Free energy of the four-state Potts antiferromagnet on the square lattice

The infinite square lattice has a site at each integer (x,y). Bonds join sites that differ by (1,0) or (0,1). Each site has one of the colours a, b, c, d, and δᵢⱼ is 1 for equal colours and 0 otherwise. The Boltzmann weight has a factor (1/3)^δᵢⱼ for each bond. Z sums these weights on a box of N sites with free boundaries. Bound p = lim (ln Z)/N, which is −βf per site.

Bounds are rounded outwards (lower ones down, upper ones up). Gaps and percentages come from the printed numbers.

Label sublattices by x + y mod 2, and give the states a, b, c, d independent probabilities (1/8, 3/8, 1/8, 3/8) on sublattice 0; (3/8, 1/8, 3/8, 1/8) on sublattice 1. By Gibbs–Bogoliubov, p is at least any state's entropy plus its mean log weight, here 1.2555 + (3/8) ln(1/3), so p ≥ 0.8435.

Order the sites by y, then x, and write the weight as a product of one factor W per site, which depends on that site and on a few earlier ones, its shield. Summing over the last site turns its W into a number R(shield), and so on backwards, so each site multiplies Z by between min R and max R. Moving a positive factor from some sites in one W to their translates in another leaves p unchanged, and can make R more even. Site 0 is the origin, and its shield is the first k of 1, 2, … = (−1,0), (0,−1), (1,−1), (2,−1), (3,−1), (−2,0), (4,−1), (−3,0). Shield states are listed up to permuting the colours.

With nothing moved, only the sites that interact with site 0 matter.
W = (1/3)^(δ₀₁ + δ₀₂), so R(aa) = 1/9 + 3 = 28/9, R(ab) = 2×1/3 + 2 = 8/3.
Hence 8/3 ≤ e^p ≤ 28/9, and 0.980 ≤ p ≤ 1.135.

At k = 3, move factors from 1,2 to 0,3.
W = (1/3)^(δ₀₁ + δ₀₂) · (15/13)^(δ₀₃ − δ₁₂), so R(aaa) = 1/9 + 3×13/15 = 122/45, R(aab) = 13/135 + 1 + 2×13/15 = 382/135, R(aba) = R(abb) = 5/13 + 1/3 + 2 = 106/39, R(abc) = 2×1/3 + 15/13 + 1 = 110/39.
Hence 122/45 ≤ e^p ≤ 382/135, and 0.997 ≤ p ≤ 1.041.

At k = 4, move factors from 1,2 to 0,3; 1,3 to 0,4 and 2,3 to 1,0.
W = (1/3)^(δ₀₁ + δ₀₂) · (27/23)^(δ₀₃ − δ₁₂) · (33/34)^(δ₀₄ − δ₁₃) · (34/35)^(δ₀₁ − δ₂₃), so R(aaaa) = 0.1111 + 3×0.9035 ≈ 2.822, R(aaab) = 2.798, R(aaba) = 2.793, R(aabb) = 2.766, R(aabc) = 2.771, R(abaa) = 2.784, R(abab) = 2.786, R(abac) = 2.765, R(abba) = 2.785, R(abbb) = 2.783, R(abbc) = 0.3333 + 0.4028 + 0.9991 + 1.0294 ≈ 2.765, R(abca) = 2.822, R(abcb) = 2.821, R(abcc) = 2.797, R(abcd) = 2.802.
Hence, rounding outwards, 2.764 ≤ e^p ≤ 2.822, and 1.016 ≤ p ≤ 1.038.

Next, arbitrary moved factors are optimized for each side separately, the lower one by a local search. The upper bound is then the Markov entropy decomposition, which replaces the entropy per site by that of a site given its shield. Gaps are relative to Δ = p − 0.8370, the gain over uniformly random states, which is 0.190 at the midpoint of the best bounds.
k | shield states | p ≥ | p ≤ | gap/Δ | time
2 | 2 | 0.980 | 1.135 | 82% | 0.05 s
3 | 5 | 0.999 | 1.035 | 19% | 0.06 s
4 | 15 | 1.0223 | 1.0319 | 5.1% | 0.07 s
5 | 51 | 1.0233 | 1.0318 | 4.5% | 0.08 s
6 | 187 | 1.0254 | 1.0276 | 1.2% | 0.1 s
7 | 715 | 1.0256 | 1.0274 | 0.95% | 0.3 s
8 | 2,795 | 1.02643 | 1.02692 | 0.26% | 2 s

Adding (1,−1) at k = 3 divides the gap by 4.3, while adding (3,−1) at k = 5 removes 11% of it. The Bethe approximation, 1.0217, lies 2.5% of Δ below the best lower bound. At k = 6, the upper bound is 1.135 with nothing moved, no better with one-site factors, 1.0309 with pairs, 1.0277 with triples and 1.0276 with four-site factors, as with all factors.

The local distribution that attains the k = 8 upper bound has, uncertified, ⟨δᵢⱼ⟩ = 0.093, against 0.188 in the product state. With the weight (1/3)^(δᵢⱼ) changed to w^(δᵢⱼ), the bounds on p are these.
w | product state ≥ | k = 6 ≥ | k = 6 ≤
1/8 | 0.709 | 0.904 | 0.918
1/5 | 0.738 | 0.9484 | 0.9553
1/4 | 0.768 | 0.9774 | 0.9819
1/3 | 0.843 | 1.0254 | 1.0276
2/5 | 0.928 | 1.0636 | 1.0648
1/2 | 1.039 | 1.12031 | 1.12067
2/3 | 1.183 | 1.212459 | 1.212494